Raising a lower bound for paired electrons, a few operators at a time: the valence electrons of GeC at 2.30 Å

GeC, with its nuclei 2.30 Å apart along z. We keep 8 electrons in 8 localized RHF/def2-TZVP orbitals, and freeze the other 30. Filled in the mean field: 1 = s(C), 2 = s(Ge), 3 = πx(Ge–C), 4 = πy(Ge–C). Empty: 5 = πx*(Ge–C), 6 = πy*(Ge–C), 7 = pz(C), 8 = pz(Ge).

We keep only the states in which every orbital is empty or holds a pair (seniority zero), so that each orbital is a pseudospin. Let b_p remove the pair from orbital p, and n_p = b_p†b_p. Operators on different orbitals commute, b_p b_p = 0 and b_p b_p† = 1 − n_p. Then H = Σ ε_p n_p + Σ_(p<q) [V_pq n_p n_q + K_pq (b_p†b_q + b_q†b_p)], where ε is the energy of a pair, V the repulsion of two pairs and K the exchange integral. It is defined by these rounded values, in millihartree, and any others are zero.
ε1 = −5826, ε2 = −4530, ε3 = −4630, ε4 = −4630, ε5 = −4367, ε6 = −4367, ε7 = −5108, ε8 = −3984
V12 = 894, V13 = 1464, V14 = 1464, V15 = 1350, V16 = 1350, V17 = 2052, V18 = 1017, V23 = 1011, V24 = 1011, V25 = 1130, V26 = 1130, V27 = 881, V28 = 1328, V34 = 1242, V35 = 1078, V36 = 1195, V37 = 1532, V38 = 1079, V45 = 1195, V46 = 1078, V47 = 1532, V48 = 1079, V56 = 1208, V57 = 1406, V58 = 1154, V67 = 1406, V68 = 1154, V78 = 1050
K12 = 7, K13 = 64, K14 = 64, K15 = 48, K16 = 48, K17 = 117, K18 = 27, K23 = 29, K24 = 29, K25 = 48, K26 = 48, K27 = 13, K28 = 76, K34 = 14, K35 = 118, K36 = 11, K37 = 17, K38 = 15, K45 = 11, K46 = 118, K47 = 17, K48 = 15, K56 = 14, K57 = 15, K58 = 17, K67 = 15, K68 = 17, K78 = 8

E₀ is the lowest energy of this H for 4 pairs. Leaving out states can only raise the energy, so a lower bound for this H is not one for the whole active space. ⟨H⟩ is linear in the moments, the expectation values of normal-ordered products. As H is real, we can take the state to be real, so that a product and its adjoint have the same moment. Minimizing ⟨H⟩ over all values of the moments that meet a chosen set of necessary conditions is a semidefinite program, and gives a lower bound (the moment or sum-of-squares hierarchy, or bootstrap).

The conditions that we impose are:
- Products of occupations have the moments of some probability distribution over determinants with 4 pairs. Any other moment has the box bounds ±0.5.
- The square O†O has ⟨O†O⟩ ≥ 0 for every real combination O of the operators in a chosen basis, so that their moment matrix ⟨A†B⟩ is positive semidefinite. The basis can hold products of b, b† and n on up to two orbitals. The matrix has a block for each change in the number of pairs: b (with nb), b† (with nb†), b†b (with 1, n and nn), bb and b†b†. A moment enters the program when it first appears in H or in a condition, so a larger basis can bring new unknowns. So we test a candidate on the known part of its matrix, leaving out the operators whose products with it are new moments.

This H is small enough to diagonalize, so we do that first. To make a trial state, we take the main kets of the exact lowest state, and optimize and round their amplitudes. This trial state, which we don't normalize, gives an upper bound. Its kets list the orbitals that hold a pair.
ψ = 500|1 2 3 4⟩ − 209|1 2 4 5⟩ − 209|1 2 3 6⟩ + 80|1 2 5 6⟩ − 67|2 3 4 7⟩ − 46|1 3 4 8⟩ + 29|2 4 5 7⟩ + 29|2 3 6 7⟩ + 21|1 4 5 8⟩ + 21|1 3 6 8⟩ − 19|1 3 4 5⟩ − 18|1 3 4 6⟩ − 11|2 5 6 7⟩ − 9|2 3 4 5⟩ − 9|2 3 4 6⟩ + 9|1 3 5 6⟩ + 9|1 4 5 6⟩ − 8|2 3 4 8⟩ − 8|1 5 6 8⟩ − 7|1 2 3 8⟩ − 7|1 2 4 8⟩ − 6|1 2 3 7⟩ − 6|1 2 4 7⟩ + 6|3 4 7 8⟩ + 4|2 3 5 6⟩ + 4|2 4 5 6⟩ − 3|1 3 4 7⟩ + 3|2 4 5 8⟩ + 3|2 3 6 8⟩ − 3|4 5 7 8⟩ − 3|3 6 7 8⟩ + 2|3 4 5 7⟩
Its energy is U ≈ −12657.611, and its correlation energy, counted from its first ket, is 128. The orbitals hold 1.96, 1.98, 1.71, 1.71, 0.29, 0.29, 0.04 and 0.02 electrons. By the gap we mean U minus the lower bound, and by a gain or loss a rise or fall of the lower bound. We also use E₀ to judge our progress and decide when to stop.

We start with an empty basis. The bound is then −13570.

At each step we look for single operators or small groups that would rule out the current minimizer, and shortlist them, mainly by cheap estimates that use ψ. We try each candidate by solving again, and keep the one that raises the bound most per operator. Those that we show or work through are picked afterwards: the winner, and a sample that favours large gains and violations. Choices are made before rounding, and ties or very near ties are broken arbitrarily. Gains, losses and computed bounds follow from the rounded gaps, so a very small gain or loss shows as zero. Moments, matrix entries, weights and other diagnostics are each rounded from unrounded values, so they can disagree in the last digits, or show as zero when small. Numbers are computed in floating point unless they are called proved. Proved bounds are rounded outwards, and the windows between them come from the printed numbers, as do percentages. By the minimizer we mean the optimal moments, taken near their analytic centre if they aren't unique.

The dual solution is a certificate: it writes ⟨H⟩ as the bound plus nonnegative terms, such as weighted squares. A term's slack is its value in ψ, so the slacks add up to the gap and show where the bound, or ψ, falls short. In a tight certificate, an operator's square can therefore have a large weight only if the operator nearly annihilates ψ. A certificate's split into squares isn't unique, so squares that we quote in different places can come from different splits. In tables, O combines the new operators, and perhaps some already in the basis, so that its square has a negative average at the minimizer.

Step 1. The gap is 912. We try 12 candidates, and show 9.
Terms with most slack, taking at most one from each block: 234(0.5 + ⟨b1†b7⟩) has 86; 128(0.5 + ⟨b1†b3⟩) has 65.
The off-diagonal moments that lower the minimizer's energy most, relative to ψ, are ⟨b1†b7⟩ = −0.5 (−0.13 in ψ; coefficient 234 in ⟨H⟩, counting every term with this moment), ⟨b1†b3⟩ = −0.5 (0.01 in ψ; coefficient 128 in ⟨H⟩) and ⟨b1†b4⟩ = −0.5 (0.01 in ψ; coefficient 128 in ⟨H⟩).
add | O | ⟨O†O⟩ | in ψ | gain
1, b1†b7 | b1†b7 + 0.4 | −0.24 | 0.072 | 100
n1, b1†b7 | b1†b7 + 0.4 n1 | −0.24 | 0.069 | 101
b5, b7, b8 | b5 + b7 + b8 | −3.0 | 0.21 | 40
b1†, b2†, b3† | b1† + b2† + b3† | −3.0 | 0.23 | 100
b1†, b2†, b4† | b1† + b2† + b4† | −3.0 | 0.22 | 100
b1†, b3†, b4† | b1† + b3† + b4† | −3.0 | 0.34 | 142
b1†, n1b7† | b1† + 0.4 n1b7† | −0.24 | 0.070 | 101
b7†, n7b1† | n7b1† + 0.4 b7† | −0.24 | 0.069 | 101
n1b7†, n7b1† | n7b1† + 0.4 n1b7† | −0.24 | 0.069 | 101
We keep n1 and b1†b7. To see why b1†b7 and n1 go together, note that b1†b7|2 3 4 7⟩ = n1|1 2 3 4⟩. These kets have amplitudes −67 and 500 in ψ, so they cancel in b1†b7 + 0.13 n1. Its square averages to 0.00007 in ψ, against 0.018 for b1†b7 alone. The new certificate has n1 in the square of b1†b7 + 0.14 n1, with weight 857, and its cross terms with n1 supply all of the coefficient 234 of ⟨b1†b7⟩ in ⟨H⟩.

Step 2. The gap is 811. We try 14 candidates, and show 7.
The minimizer has ⟨b2†b3⟩ = −0.5 (0.01 in ψ; coefficient 58 in ⟨H⟩), ⟨b2†b5⟩ = −0.5 (−0.03 in ψ; coefficient 96 in ⟨H⟩), ⟨n2⟩ = 1, ⟨n3⟩ = 1, ⟨n5⟩ = 0 and ⟨b3†b5⟩ = −0.5. For O = b2† + b3† + 0.6 b5†,
⟨O†O⟩ = [1 − ⟨n2⟩] + [1 − ⟨n3⟩] + 0.36[1 − ⟨n5⟩] + 2⟨b2†b3⟩ + 1.2⟨b2†b5⟩ + 1.2⟨b3†b5⟩ = 0.00 + 0.00 + 0.36 − 1.00 − 0.60 − 0.60 = −1.84, against 0.03 in ψ.
Adding b2†, b3† and b5† would constrain ⟨b2†b5⟩, ⟨b3†b5⟩ and ⟨b2†b3⟩, whose box-bound terms have slack 45 + 35 + 30 = 110. They gain 101.
Other candidates:
add | O | ⟨O†O⟩ | in ψ | gain
b1†b4 | b1†b4 + 0.4 n1 | −0.22 | 0.18 | 44
b1†b5 | b1†b5 + 0.4 n1 | −0.24 | 0.15 | 36
b2, b8 | b8 + 0.4 b2 | −0.24 | 0.093 | 57
b5, b7, b8 | b5 + b7 + b8 | −3.0 | 0.21 | 40
b6, b7, b8 | b6 + b7 + b8 | −3.0 | 0.21 | 40
b1†, b3†, b4† | b1† + b3† + b4† | −3.0 | 0.34 | 140
We keep b1†, b3† and b4†.

Step 3. The gap is 671. We try 32 candidates, and show 10.
(a) The minimizer has ⟨b1†b6⟩ = −0.5 (−0.02 in ψ; coefficient 96 in ⟨H⟩), ⟨n6⟩ = 0.01 (0.15 in ψ), ⟨n1⟩ = 0.98 and ⟨n1n6⟩ = 0. For O = b1†b6 + 0.4 n1,
⟨O†O⟩ = [⟨n6⟩ − ⟨n1n6⟩] + 0.16⟨n1⟩ + 0.8⟨b1†b6⟩ = 0.01 + 0.16 − 0.40 = −0.23, against 0.15 in ψ.
Adding b1†b6 would bring in the new moment ⟨n1b6†b7⟩, and constrain ⟨b1†b6⟩ and ⟨b6†b7⟩, whose box-bound terms have slack 47 + 15 = 62. It gains 33.
(b) The minimizer has ⟨b2†b3⟩ = −0.5 (0.01 in ψ; coefficient 58 in ⟨H⟩) and ⟨b3†b6⟩ = −0.5 (0.00 in ψ; coefficient 22 in ⟨H⟩). For A = b2†, B = b3†, C = b5† and D = b6†,
⟨A†A⟩ = 1 − ⟨n2⟩ = 0
⟨A†B⟩ = ⟨b2†b3⟩ = −0.5, ⟨B†B⟩ = 1 − ⟨n3⟩ = 0.01
⟨A†C⟩ = ⟨b2†b5⟩ = −0.5, ⟨B†C⟩ = ⟨b3†b5⟩ = −0.5, ⟨C†C⟩ = 1 − ⟨n5⟩ = 0.99
⟨A†D⟩ = ⟨b2†b6⟩ = −0.5, ⟨B†D⟩ = ⟨b3†b6⟩ = −0.5, ⟨C†D⟩ = ⟨b5†b6⟩ = −0.5, ⟨D†D⟩ = 1 − ⟨n6⟩ = 0.99
So O = A + B + 0.6C + 0.6D has ⟨O†O⟩ = −3.0, against 0.30 in ψ.
Adding b2†, b5† and b6† would constrain ⟨b1†b6⟩, ⟨b1†b5⟩, ⟨b2†b6⟩, ⟨b2†b5⟩ and 8 more, whose box-bound terms have slack 47 + 47 + 45 + 45 + 172 = 356. They gain 357, and separately they gain 65, 81 and 81.
(c) The minimizer has ⟨b2†b3⟩ = −0.5 (0.01 in ψ; coefficient 58 in ⟨H⟩), ⟨n2⟩ = 1 and ⟨n3⟩ = 0.99. For O = b2† + b3†,
⟨O†O⟩ = [1 − ⟨n2⟩] + [1 − ⟨n3⟩] + 2⟨b2†b3⟩ = 0.00 + 0.01 − 1.00 = −0.99, against 0.19 in ψ.
Adding b2† would constrain ⟨b2†b3⟩, ⟨b2†b4⟩ and ⟨b1†b2⟩, whose box-bound terms have slack 30 + 30 + 7 = 67. It gains 65.
Gains from other candidates: b2, b5 and b8 → 92; b2†, b5† and b8† → 327; b2†, b6† and b8† → 327; b5† and b6† → 198; n1b6† → 31; n4b5† → 8; n4b7† → 12.
We keep b2†, b5† and b6†. Note that b4†|1 2 3 6⟩ = b6†|1 2 3 4⟩. These kets have amplitudes −209 and 500 in ψ, so they cancel in b4† + 0.42 b6†. Its square averages to 0.0005 in ψ, against 0.15 for b4† alone. The new certificate has b6† in the square of b4† + 0.59 b6† + 0.57 b1† + 0.57 b2† + …, with weight 142, and its cross terms with b6† supply all of the coefficient 96 of ⟨b2†b6⟩ in ⟨H⟩.

Step 4. The gap is 314. We try 31 candidates, and show 8.
Terms with most slack: 152(0.5 + ⟨b2†b8⟩) has 62; 54(0.5 + ⟨b1†b8⟩) has 26.
Off the diagonal, the energy is lowered most by ⟨b2†b8⟩ = −0.5 (−0.09 in ψ; coefficient 152 in ⟨H⟩), ⟨b3†b5⟩ = −0.5 (−0.35 in ψ; coefficient 236 in ⟨H⟩) and ⟨b4†b6⟩ = −0.5 (−0.35 in ψ; coefficient 236 in ⟨H⟩).
The minimizer has ⟨b1†b8⟩ = −0.5 (−0.01 in ψ; coefficient 54 in ⟨H⟩), ⟨b2†b8⟩ = −0.5 (−0.09 in ψ; coefficient 152 in ⟨H⟩), ⟨n1⟩ = 0.97, ⟨n2⟩ = 1.00, ⟨n8⟩ = 0.24 and ⟨b1†b2⟩ = 0.01. For O = b2† + 0.9 b1† + 0.8 b8†,
⟨O†O⟩ = [1 − ⟨n2⟩] + 0.81[1 − ⟨n1⟩] + 0.64[1 − ⟨n8⟩] + 1.8⟨b1†b2⟩ + 1.6⟨b2†b8⟩ + 1.44⟨b1†b8⟩ = 0.00 + 0.02 + 0.49 + 0.02 − 0.80 − 0.72 = −0.99, against 0.50 in ψ.
Adding b8† would constrain ⟨b2†b8⟩, ⟨b1†b8⟩, ⟨b5†b8⟩, ⟨b6†b8⟩ and 2 more, whose box-bound terms have slack 62 + 26 + 17 + 17 + 29 = 151. It gains 153.
Other candidates:
add | O | ⟨O†O⟩ | in ψ | gain
1, b8†b6, n8 | b8†b6 + 0.7 n8 + 0.2 | −0.66 | 0.21 | 14
b1†b8 | b1†b8 + 0.4 n1 | −0.24 | 0.15 | 23
b5, b8 | b5 + 0.8 b8 | −0.63 | 0.17 | 14
b7† | b3† + 0.7 b7† + 0.6 b5† | −0.75 | 0.50 | 79
b7†, b8† | b3† + 0.8 b7† + 0.8 b8† + 0.7 b5† | −2.4 | 1.3 | 241
n3b7† | b3† + 0.6 n3b7† | −0.081 | 0.44 | 7
n6b4† | n6b4† + 0.4 b6† | −0.24 | <0.001 | 30
We keep b8†. Note that b2†|1 3 4 8⟩ = b8†|1 2 3 4⟩. These kets have amplitudes −46 and 500 in ψ, so they cancel in b2† + 0.092 b8†. Its square averages to 0.0025 in ψ, against 0.011 for b2† alone. The new certificate has b8† in the square of b2† + 0.36 b1† + 0.23 b8† + 0.22 b5† + …, with weight 332, and its cross terms with b8† supply all of the coefficient 152 of ⟨b2†b8⟩ in ⟨H⟩.

Step 5. The gap is 160.8. We try 32 candidates, and show 9.
(a) The minimizer has ⟨b3†b5⟩ = −0.5 (−0.35 in ψ; coefficient 236 in ⟨H⟩), ⟨n3n5⟩ = 0.09 (0.00 in ψ) and ⟨n5⟩ = 0.09 (0.15 in ψ). For O = n5b3† + 0.4 b5†,
⟨O†O⟩ = [⟨n5⟩ − ⟨n3n5⟩] + 0.16[1 − ⟨n5⟩] + 0.8⟨b3†b5⟩ = 0.00 + 0.15 − 0.40 = −0.25, against less than 0.001 in ψ.
Adding n5b3† would bring in 5 new moments, and constrain ⟨b3†b5⟩, whose box-bound term has slack 8. It gains 27.4.
(b) The minimizer has ⟨b3†b7⟩ = −0.5 (−0.01 in ψ; coefficient 34 in ⟨H⟩), ⟨b5†b7⟩ = −0.5 (0.01 in ψ; coefficient 30 in ⟨H⟩), ⟨n3⟩ = 0.73 and ⟨n7⟩ = 0.21. For O = b3† + 0.7 b7† + 0.6 b5†,
⟨O†O⟩ = [1 − ⟨n3⟩] + 0.49[1 − ⟨n7⟩] + 0.36[1 − ⟨n5⟩] + 1.4⟨b3†b7⟩ + 1.2⟨b3†b5⟩ + 0.84⟨b5†b7⟩ = 0.27 + 0.39 + 0.33 − 0.70 − 0.60 − 0.42 = −0.73, against 0.50 in ψ.
Adding b7† would constrain ⟨b3†b7⟩, ⟨b4†b7⟩, ⟨b5†b7⟩, ⟨b6†b7⟩ and 2 more, whose box-bound terms have slack 17 + 17 + 15 + 15 + 21 = 85. It gains 87.4.
Gains from other candidates: n4 and b4†b6 → 23.8; b4, b6 and b7 → 31.9; b5, b6 and b7 → 24.1; b6 and b7 → 10.6; n4b6† → 11.1; n6b4† → 27.4; n6b7† → 4.5.
We keep b7†. Note that b1†|2 3 4 7⟩ = b7†|1 2 3 4⟩. These kets have amplitudes −67 and 500 in ψ, so they cancel in b1† + 0.13 b7†. Its square averages to 0.00085 in ψ, against 0.019 for b1† alone. The new certificate has b7† in the square of b1† + 0.16 b7† + 0.15 b3† + 0.15 b4† + …, with weight 713, and its cross terms with b7† supply all of the coefficient 34 of ⟨b4†b7⟩ in ⟨H⟩.

Step 6. The gap is 73.4. We try 29 candidates, and show 11.
Slack in each block or other part of the certificate, leaving out any that rounds to zero: box bounds 14, determinants 36, b† 23.
Off the diagonal, the energy is lowered most by ⟨b3†b5⟩ = −0.5 (−0.35 in ψ; coefficient 236 in ⟨H⟩), ⟨b4†b6⟩ = −0.5 (−0.35 in ψ; coefficient 236 in ⟨H⟩) and ⟨b5†b8⟩ = −0.5 (0.01 in ψ; coefficient 34 in ⟨H⟩).
The minimizer has ⟨b5†b8⟩ = −0.5 (0.01 in ψ; coefficient 34 in ⟨H⟩), ⟨b6†b8⟩ = −0.5 (0.01 in ψ; coefficient 34 in ⟨H⟩), ⟨n5⟩ = 0.04, ⟨n8⟩ = 0.23, ⟨n5n8⟩ = 0.00 and ⟨n6n8⟩ = 0.00. For O = b8†b5 + 0.6 b6†b8 + 0.6,
⟨O†O⟩ = [⟨n5⟩ − ⟨n5n8⟩] + 0.36[⟨n8⟩ − ⟨n6n8⟩] + 0.36 + 1.2⟨b5†b8⟩ + 0.72⟨b6†b8⟩ = 0.04 + 0.08 + 0.36 − 0.60 − 0.36 = −0.48, against 0.52 in ψ.
Adding the constant, b6†b8 and b8†b5 would bring in 4 new moments. They gain 1.6, though none of them helps alone. The new minimizer satisfies this square mainly by moving ⟨b5†b8⟩ from −0.5 to −0.16.
Other candidates:
add | O | ⟨O†O⟩ | in ψ | gain
1, b3†b5 | b3†b5 + 0.4 | −0.24 | 0.024 | 18.5
1, b4†b6 | b4†b6 + 0.4 | −0.24 | 0.024 | 18.5
n3, b3†b5 | b3†b5 + 0.5 n3 | −0.32 | 0.007 | 19.6
n4, b4†b6 | b4†b6 + 0.5 n4 | −0.32 | 0.007 | 19.6
b4, b6 | b6 + 0.5 b4 | −0.28 | 0.008 | 4.2
n3b5† | b3† + 0.7 n3b5† | −0.095 | 0.071 | 10.0
n5b3† | n5b3† + 0.4 b5† | −0.25 | <0.001 | 22.5
n6b4† | n6b4† + 0.4 b6† | −0.25 | <0.001 | 22.5
n7b8†, n8b7† | n7b8† − n8b7† | −1.0 | 0.02 | 1.0
n8b7† | n8b7† − 0.5 b8† | −0.30 | 0.25 | 0.9
We keep n5b3†. Note that n5b3†|1 2 4 5⟩ = b5†|1 2 3 4⟩. These kets have amplitudes −209 and 500 in ψ, so they cancel in n5b3† + 0.42 b5†. Its square averages to 0.0003 in ψ, against 0.15 for n5b3† alone. The new certificate has n5b3† in the square of n5b3† + 0.36 b5†, with weight 118, and its cross terms with n5b3† supply 86 of the coefficient 236 of ⟨b3†b5⟩ in ⟨H⟩.

Step 7. The gap is 50.9. We try 31 candidates, and show 8.
Terms with most slack: the square of b4† + 0.91 b6† + 0.71 b5† + 0.65 b1† + … with weight 27 has 16; 116⟨n1n2n3n6⟩ has 14.
Off the diagonal, the energy is lowered most by ⟨b4†b6⟩ = −0.5 (−0.35 in ψ; coefficient 236 in ⟨H⟩), ⟨b5†b8⟩ = −0.5 (0.01 in ψ; coefficient 34 in ⟨H⟩), ⟨b6†b8⟩ = −0.5 (0.01 in ψ; coefficient 34 in ⟨H⟩) and ⟨b5†b7⟩ = −0.5 (0.01 in ψ; coefficient 30 in ⟨H⟩).
add | O | ⟨O†O⟩ | in ψ | gain
1, b5†b7, b7†b6 | b5†b7 + b7†b6 + 0.7 | −0.91 | 0.67 | 2.6
n4, b4†b6 | b4†b6 + 0.5 n4 | −0.31 | 0.007 | 25.1
b4, b6 | b6 + 0.5 b4 | −0.31 | 0.008 | 23.1
n6b4† | n6b4† + 0.4 b6† | −0.24 | <0.001 | 25.1
n7b4† | n7b4† − 0.2 b7† | −0.037 | 0.046 | 0.3
n6b7† | n6b7† + 0.4 b6† | −0.24 | 0.29 | 1.1
n7b8† | n7b8† − 0.4 b7† | −0.23 | 0.17 | 0.5
n7b8†, n8b7† | n7b8† − n8b7† | −1.0 | 0.02 | 0.8
We keep n6b4†. The new certificate has n6b4† in the square of n6b4† + 0.38 b6†, with weight 117, and its cross terms with n6b4† supply 88 of the coefficient 236 of ⟨b4†b6⟩ in ⟨H⟩.

Step 8. The gap is 25.81. We try 32 candidates, and show 7.
Terms with most slack: the square of b1† + 0.98 b6† + 0.98 b5† + 0.95 b2† + … with weight 13 has 15.
Off the diagonal, the energy is lowered most by ⟨b5†b8⟩ = −0.5 (0.01 in ψ; coefficient 34 in ⟨H⟩), ⟨b6†b8⟩ = −0.5 (0.01 in ψ; coefficient 34 in ⟨H⟩), ⟨b5†b7⟩ = −0.5 (0.01 in ψ; coefficient 30 in ⟨H⟩) and ⟨b6†b7⟩ = −0.5 (0.01 in ψ; coefficient 30 in ⟨H⟩).
add | O | ⟨O†O⟩ | in ψ | gain
b5†b3, n5, b5†b8 | n5 + b5†b8 + 0.3 b5†b3 | −1.0 | 0.03 | 3.70
b5, b6, b8 | b8 + 0.7 b5 + 0.7 b6 | −1.5 | 0.18 | 8.65
b5, b8, n6b4 | b8 + 0.8 b5 − 0.5 n6b4 | −1.0 | 0.12 | 7.92
n5b8† | n5b8† + 0.5 b5† | −0.16 | 0.37 | 1.08
n8b5† | n8b5† + 0.4 b8† | −0.24 | 0.17 | 3.10
n7b8†, n8b7† | n7b8† − n8b7† | −1.0 | 0.02 | 1.04
n8b7† | n8b7† − 0.4 b8† | −0.24 | 0.17 | 0.85
We keep n8b5†. The new certificate has n8b5† in the square of n8b5† + 0.81 b3† − 0.81 n5b3† + 0.11 b8†, with weight 35, and its cross terms with n8b5† supply 7.3 of the coefficient 34 of ⟨b5†b8⟩ in ⟨H⟩.

Step 9. The gap is 22.71. We try 30 candidates, and show 10.
add | O | ⟨O†O⟩ | in ψ | gain
n6, b6†b8 | b6†b8 + 0.9 n6 | −0.80 | 0.14 | 3.48
b6, b8 | b8 + 0.9 b6 | −0.79 | 0.14 | 3.33
n5b4† | n5b4† − 0.2 b5† | −0.039 | 0.053 | 0.71
n5b6† | n5b6† + 0.4 b5† | −0.029 | 0.27 | 0.09
n5b7† | n5b7† + 0.5 b5† | −0.16 | 0.36 | 0.25
n5b7†, n7b5† | n7b5† + 0.9 n5b7† | −0.79 | 0.14 | 1.03
n5b8† | n8b5† + 0.5 n5b8† | −0.042 | 0.052 | 0.27
n7b6† | n7b6† + 0.3 b7† | −0.10 | 0.11 | 0.19
n6b8†, n8b6† | n8b6† + 0.9 n6b8† | −0.80 | 0.14 | 3.56
n8b6† | n8b6† + 0.4 b8† | −0.24 | 0.17 | 3.37
We keep n8b6†.

Step 10. The gap is 19.34. We try 30 candidates, and show 6.
Slack by part: box bounds 0.4, determinants 2.1, b† 16.8.
Terms with most slack: the square of b2† + 0.78 b5† + 0.78 b6† + 0.74 b1† + … with weight 20 has 14.3.
Off the diagonal, the energy is lowered most by ⟨b5†b6⟩ = −0.5 (0.00 in ψ; coefficient 28 in ⟨H⟩), ⟨b5†b7⟩ = −0.35 (0.01 in ψ; coefficient 30 in ⟨H⟩) and ⟨b6†b7⟩ = −0.35 (0.01 in ψ; coefficient 30 in ⟨H⟩).
add | O | ⟨O†O⟩ | in ψ | gain
b8†b5, b8†b6, b8†b7 | b8†b5 + b8†b6 + b8†b7 | −2.3 | 0.33 | 9.27
b5, b6, b7 | b5 + b6 + b7 | −2.1 | 0.34 | 8.37
b7, n5b3, n6b4 | b7 − 0.9 n5b3 − 0.9 n6b4 | −0.64 | 0.024 | 8.22
n6b3† | n6b3† − 0.2 b6† | −0.057 | 0.053 | 1.13
n7b8†, n8b7† | n7b8† + n8b7† | −0.78 | 0.032 | 0.63
b3b5, b5b6 | b3b5 − b5b6 | −0.40 | 0.022 | 1.71
We keep b8†b5, b8†b6 and b8†b7.

Step 11. The gap is 10.07. We try 29 candidates, and show 11.
(a) The minimizer has ⟨b5†b6⟩ = −0.13 (0.00 in ψ; coefficient 28 in ⟨H⟩). For A = b8†b6, B = b8†b5 and C = b8†b4,
⟨A†A⟩ = ⟨n6⟩ − ⟨n6n8⟩ = 0.15
⟨A†B⟩ = ⟨b5†b6⟩ − ⟨n8b5†b6⟩ = −0.15, ⟨B†B⟩ = ⟨n5⟩ − ⟨n5n8⟩ = 0.15
⟨A†C⟩ = ⟨b4†b6⟩ − ⟨n8b4†b6⟩ = −0.36, ⟨B†C⟩ = ⟨b4†b5⟩ − ⟨n8b4†b5⟩ = 0.05, ⟨C†C⟩ = ⟨n4⟩ − ⟨n4n8⟩ = 0.84
So O = A + 0.6B + 0.4C has ⟨O†O⟩ = −0.11, against 0.056 in ψ.
Adding b8†b4 would bring in the new moments ⟨n1b4†b8⟩, ⟨b1†b4†b7b8⟩ and ⟨n8b4†b7⟩. It gains 0.89.
(b) The minimizer has ⟨b7†b8⟩ = −0.5 (0.00 in ψ; coefficient 16 in ⟨H⟩), ⟨n7⟩ = 0.02, ⟨n8⟩ = 0.01 and ⟨n7n8⟩ = 0.00. For O = b8†b7 + n8,
⟨O†O⟩ = [⟨n7⟩ − ⟨n7n8⟩] + ⟨n8⟩ + 2⟨b7†b8⟩ = 0.02 + 0.01 − 1.00 = −0.97, against 0.03 in ψ.
Adding n8 would bring in the new moment ⟨n8b1†b7⟩. It gains 2.11.
(c) For O = n7b8† + n8b7†,
⟨O†O⟩ = [⟨n7⟩ − ⟨n7n8⟩] + [⟨n8⟩ − ⟨n7n8⟩] + 2⟨b7†b8⟩ = 0.02 + 0.01 − 1.00 = −0.97, against 0.03 in ψ.
Adding n7b8† and n8b7† would bring in 13 new moments. They gain 1.56, and separately they gain 1.10 and 1.31.
Gains from other candidates: the constant → 1.46; b1†b8 → 1.11; b7 and b8 → 1.45; n1b7† → 1.08; n5b8† → 0.05; n6b8† → 0.05; n8b7† → 1.31; b1†b7† and b1†b8† → 1.10.
We keep n8. The new certificate has n8 in the square of b8†b5 + b8†b6 + 0.74 n8 + 0.66 b8†b7, with weight 3.7, and its cross terms with n8 supply 3.6 of the coefficient 16 of ⟨b7†b8⟩ in ⟨H⟩.

Step 12. The gap is 7.96. We try 30 candidates, and show 10.
Slack by part: determinants 2.1, b†b 1.7, b† 4.2.
(a) The minimizer has ⟨b5†b6⟩ = −0.12 (0.00 in ψ; coefficient 28 in ⟨H⟩). For A = b8†b5, B = b8†b6 and C = b8†b3,
⟨A†A⟩ = ⟨n5⟩ − ⟨n5n8⟩ = 0.14
⟨A†B⟩ = ⟨b5†b6⟩ − ⟨n8b5†b6⟩ = −0.128, ⟨B†B⟩ = ⟨n6⟩ − ⟨n6n8⟩ = 0.14
⟨A†C⟩ = ⟨b3†b5⟩ − ⟨n8b3†b5⟩ = −0.36, ⟨B†C⟩ = ⟨b3†b6⟩ − ⟨n8b3†b6⟩ = 0.04, ⟨C†C⟩ = ⟨n3⟩ − ⟨n3n8⟩ = 0.84
So O = A + 0.6B + 0.4C has ⟨O†O⟩ = −0.10, against 0.056 in ψ.
Adding b8†b3 would bring in the new moments ⟨n1b3†b8⟩, ⟨b1†b3†b7b8⟩ and ⟨n8b3†b7⟩. It gains 1.09.
(b) The minimizer has ⟨n8b5†b7⟩ = −0.10 (0.00 in ψ; coefficient 0 in ⟨H⟩), ⟨n8⟩ = 0.02, ⟨n5n8⟩ = 0.01 and ⟨n7n8⟩ = 0.01. For O = n8b5† + n8b7†,
⟨O†O⟩ = [⟨n8⟩ − ⟨n5n8⟩] + [⟨n8⟩ − ⟨n7n8⟩] + 2⟨n8b5†b7⟩ = 0.010 + 0.010 − 0.200 = −0.180, against 0.017 in ψ.
Adding n8b7† would bring in 5 new moments. It gains 1.01.
Gains from other candidates: b5†b7 → 0.21; b7†b5 → 0.12; b8†b4 → 1.09; n8b5, n8b6 and n8b7 → 1.05; n5b1† → 0.00; n6b1† → 0.00; n8b1† → 0.96; b5b8, b6b8 and b7b8 → 1.05.
We keep b8†b3.

Step 13. The gap is 6.87. We try 29 candidates, and show 8.
Terms with most slack: the square of b1† + 0.98 b2† + 0.91 b4† + 0.71 b3† + … with weight 86 has 2.7; 60⟨n1n2n5n6⟩ has 1.1; the square of b8†b7 + 0.79 b8†b5 + 0.36 b8†b6 + 0.27 n8 + … with weight 14 has 0.8.
(a) The minimizer has ⟨n8b5†b7⟩ = −0.12 (0.00 in ψ; coefficient 0 in ⟨H⟩), ⟨n8⟩ = 0.02, ⟨n5n8⟩ = 0 and ⟨n7n8⟩ = 0.00. For O = n8b5† + n8b7†,
⟨O†O⟩ = [⟨n8⟩ − ⟨n5n8⟩] + [⟨n8⟩ − ⟨n7n8⟩] + 2⟨n8b5†b7⟩ = 0.02 + 0.02 − 0.24 = −0.20, against 0.017 in ψ.
Adding n8b7† would bring in 4 new moments. It gains 1.31.
(b) The minimizer has ⟨n3⟩ = 0.85, ⟨n5⟩ = 0.15, ⟨b3†b5⟩ = −0.35 and ⟨n8b3†b7⟩ = −0.06. For O = n8b7 + 0.9 b5 + 0.4 b3,
⟨O†O⟩ = ⟨n7n8⟩ + 0.81⟨n5⟩ + 0.16⟨n3⟩ + 1.8⟨n8b5†b7⟩ + 0.8⟨n8b3†b7⟩ + 0.72⟨b3†b5⟩ = 0.00 + 0.12 + 0.14 − 0.22 − 0.05 − 0.25 = −0.26, against 0.002 in ψ.
Adding b3, b5 and n8b7 gains 1.07.
(c) The minimizer has ⟨n3n8⟩ = 0.01 and ⟨n8b3†b5⟩ = −0.01. For O = b7b8 + 0.9 b5b8 + 0.4 b3b8,
⟨O†O⟩ = ⟨n7n8⟩ + 0.81⟨n5n8⟩ + 0.16⟨n3n8⟩ + 1.8⟨n8b5†b7⟩ + 0.8⟨n8b3†b7⟩ + 0.72⟨n8b3†b5⟩ = 0.00 + 0.00 + 0.00 − 0.22 − 0.05 − 0.01 = −0.28, against less than 0.001 in ψ.
Adding b3b8, b5b8 and b7b8 gains 1.10.
Gains from other candidates: b3†b7 → 0.08; b5†b7 → 0.59; b7†b5 → 0.38; b8†b2 → 0.02; n7b6† → 0.01.
We keep n8b7†. The new certificate has n8b7† in the square of n8b5† + 0.62 b3† + 0.6 n8b6† + 0.59 n8b7† + …, with weight 7.1.

Step 14. The gap is 5.56. We try 29 candidates, and show 7.
Off the diagonal, the energy is lowered most by ⟨b6†b8⟩ = −0.04 (0.01 in ψ; coefficient 34 in ⟨H⟩), ⟨b6†b7⟩ = −0.04 (0.01 in ψ; coefficient 30 in ⟨H⟩), ⟨b4†b6⟩ = −0.358 (−0.352 in ψ; coefficient 236 in ⟨H⟩) and ⟨b3†b8⟩ = −0.05 (−0.01 in ψ; coefficient 30 in ⟨H⟩).
add | O | ⟨O†O⟩ | in ψ | gain
b6†b4, n6 | n6 − 0.5 n8 + 0.4 b6†b4 | −0.0052 | 0.0040 | 0.06
b6†b4, n6, b6†b7 | n6 + b6†b7 + 0.5 b6†b4 | −0.13 | 0.026 | 0.44
b8†b4 | b8†b6 + 0.9 b8†b7 + 0.4 b8†b4 | −0.11 | 0.020 | 1.18
n8b2† | b2† − 0.9 n8b2† + 0.05 b5† + 0.05 b6† | −0.0034 | 0.00046 | 0.14
n4b3†, n5b4† | n4b3† − n5b3† − 0.7 b4† + 0.7 n6b4† + 0.5 n5b4† | −0.0040 | 0.023 | 0.10
n6b3† | n6b3† − 0.6 n8b6† | −0.0032 | 0.022 | 0.03
b2†b8†, b5†b8†, b6†b8† | b2†b8† + 0.05 b5†b8† + 0.05 b6†b8† | −0.0035 | 0.00034 | 0.13
We keep b8†b4.

Step 15. The gap is 4.38. We try 29 candidates, and show 9.
Slack by part: determinants 1.92, b†b 0.48, b† 1.98.
add | O | ⟨O†O⟩ | in ψ | gain
b3†b8, b4†b8 | b3†b8 + b4†b8 | −0.22 | 0.004 | 0.22
b4†b3 | n8 + 0.6 b4†b3 | −0.073 | 0.055 | 0.12
b8†b1 | b8†b7 + 0.7 n8 − 0.2 b8†b5 − 0.2 b8†b6 + 0.1 b8†b1 | −0.011 | 0.012 | 0.06
b8†b2 | n8 + 0.1 b8†b2 − 0.1 b8†b5 − 0.1 b8†b6 | −0.0036 | 0.0018 | 0.06
b4, b6, n8b3 | n8b3 + 0.8 b6 + 0.4 b4 | −0.080 | 0.013 | 0.17
n8b3, n8b4 | n8b3 + n8b4 | −0.22 | 0.016 | 0.22
n8b3† | n8b3† + 0.9 b4† + 0.3 b6† | −0.19 | 0.007 | 0.25
n8b4† | n8b4† + 0.9 b3† + 0.3 b5† | −0.19 | 0.007 | 0.25
b3b8, b4b8 | b3b8 + b4b8 | −0.22 | 0.016 | 0.22
We keep n8b3†.

With 22 operators added, the bound is −12661.74 and the gap is 4.13. We stop here to keep the program small.

Gains from completing one block: b†b → 3.91; b → 3.70; b† → 3.20; bb → 0.29; b†b† → 0.12.
Putting every allowed operator into the basis would leave a gap of 0.224.

To see which of the first 14 choices still matter, we take each out of the final basis in turn:
operators | gain when added | loss if removed now
n1, b1†b7 | 101 | 0.02
b1†, b3†, b4† | 140 | 364
b2†, b5†, b6† | 357 | 390
b8† | 153 | 95.4
b7† | 87.4 | 28.1
n5b3† | 22.5 | 1.63
n6b4† | 25.1 | 1.54
n8b5† | 3.10 | 1.47
n8b6† | 3.37 | 3.20
b8†b5, b8†b6, b8†b7 | 9.27 | 14.75
n8 | 2.11 | 2.57
b8†b3 | 1.09 | 1.36
n8b7† | 1.31 | 1.92
b8†b4 | 1.18 | 1.42

A cheaper search takes the candidate with the highest score per operator at each step, without trying the others. Let −v be the lowest eigenvalue that the candidate's block would have at the minimizer, and s the average in ψ of that eigenvector's square. From the same start, each score picks up to 13 operators, and stops sooner if it finds no candidate that fits. These are its picks, and the gap after each:
By the violation v: b5, b6 and b7 → 868; b8 → 826; b1 → 671; b3 → 563; b4 → 399; b2 → 227.2; b1† and b2† → 207.1; b3† → 181.0; b4† → 149.9; b8† → 119.5.
By the relative violation v/(v + s): n4b6† and n6b4† → 846; n3b5† and n5b3† → 779; n7b8† and n8b7† → 771; n1b2† and n2b1† → 764; n6b8† and n8b6† → 747; n5b8† and n8b5† → 730; n8b4† → 730.
By their product v²/(v + s): b6, b7 and b8 → 872; b5 → 826; b3 and b4 → 650; b1 → 399; b2 → 227.2; n1b2† and n2b1† → 207.1; b1†, n1b3† and n3b1† → 181.3.
The search above left 22.71 after 13 operators.

For a proof in whole numbers, we take the conditions that we chose, and leave out operators or split blocks wherever that loses little. We then search for whole numbers near their sum-of-squares certificate for 10⟨H⟩, by lattice reduction and simulated annealing, having found nothing good enough for 4⟨H⟩. Each Gram matrix Z below is given by its lower triangle. It is positive semidefinite, since in Gaussian elimination every pivot is positive, and so Σ Z_AB ⟨A†B⟩ ≥ 0.

b8†b6: 175
n8: 88 142
b8†b5: 81 82 115
b8†b7: 55 25 55 43
b8†b4: 82 48 41 26 39
b8†b3: 41 44 54 26 21 26
Pivots: 175, 98, 60, 10, 0.10, 0.15

b1†: 8416
b2†: 70 7582
n8b3†: 0 0 2451
b4†: 640 290 21 1326
n5b3†: 0 0 −127 0 1314
n6b4†: 0 0 0 0 0 1240
b3†: 640 290 −1142 119 46 0 1220
n8b5†: 0 0 1171 41 0 0 −581 612
b5†: 480 480 −536 69 563 0 563 −246 505
b6†: 480 480 14 585 0 513 69 19 59 492
b7†: 1170 130 −45 144 0 0 144 −22 95 95 169
n8b6†: 0 0 164 −45 0 127 −137 118 −56 33 −8 91
b8†: 270 760 51 102 0 0 55 23 65 85 52 −3 89
n8b7†: 0 0 187 26 0 0 −116 126 −49 10 −3 53 3 61
Pivots: 8416, 7581, 2451, 1266, 1307, 1240, 625, 47, 0.18, 0.07, 0.22, 11, 0.03, 7.3

Subtract the averages of all these from 10⟨H⟩. For example, these coefficients of 10⟨H⟩ split as follows:
⟨b1†b3⟩: 1280 = 1280 (b†)
⟨b1†b5⟩: 960 = 960 (b†)
⟨b1†b6⟩: 960 = 960 (b†)
⟨b1†b7⟩: 2340 = 2340 (b†)
⟨b2†b5⟩: 960 = 960 (b†)
⟨b2†b6⟩: 960 = 960 (b†)
⟨b2†b8⟩: 1520 = 1520 (b†)
⟨b3†b5⟩: 2360 = 108 (b†b) + 2252 (b†)
⟨b4†b6⟩: 2360 = 164 (b†b) + 2196 (b†)
The part of the remainder that has only occupations is −19799 − 49844⟨n1⟩ − 37718⟨n2⟩ − 45106⟨n3⟩ − 45013⟨n4⟩ − 44686⟨n5⟩ − 44593⟨n6⟩ − 50954⟨n7⟩ − 40392⟨n8⟩ + 8940⟨n1n2⟩ + 14640⟨n1n3⟩ + 14640⟨n1n4⟩ + 13500⟨n1n5⟩ + 13500⟨n1n6⟩ + 20520⟨n1n7⟩ + 10170⟨n1n8⟩ + 10110⟨n2n3⟩ + 10110⟨n2n4⟩ + 11300⟨n2n5⟩ + 11300⟨n2n6⟩ + 8810⟨n2n7⟩ + 13280⟨n2n8⟩ + 12420⟨n3n4⟩ + 12186⟨n3n5⟩ + 11950⟨n3n6⟩ + 15320⟨n3n7⟩ + 10983⟨n3n8⟩ + 11950⟨n4n5⟩ + 12020⟨n4n6⟩ + 15320⟨n4n7⟩ + 10829⟨n4n8⟩ + 12080⟨n5n6⟩ + 14060⟨n5n7⟩ + 12029⟨n5n8⟩ + 14060⟨n6n7⟩ + 11872⟨n6n8⟩ + 10598⟨n7n8⟩ − 254⟨n3n5n8⟩.
Its lowest values on determinants are −126620 on n1n2n3n4, −126620 on n1n2n3n6, −126620 on n1n2n4n5, −126620 on n2n3n6n7, −126620 on n2n4n5n7 and −126619 on n1n3n6n8.
Every other moment cancels.
So E₀ ≥ −126620/10. The computed bound was −12661.74, so this shorter proof gives up 0.26.

With the trial state, we have proved −12662.00 ≤ E₀ ≤ −12657.61, a window of 4.39, or 3.4% of ψ's correlation energy. Our earlier diagonalization gave E₀ ≈ −12657.83, so the lower bound is off by 4.17 and the upper by 0.22.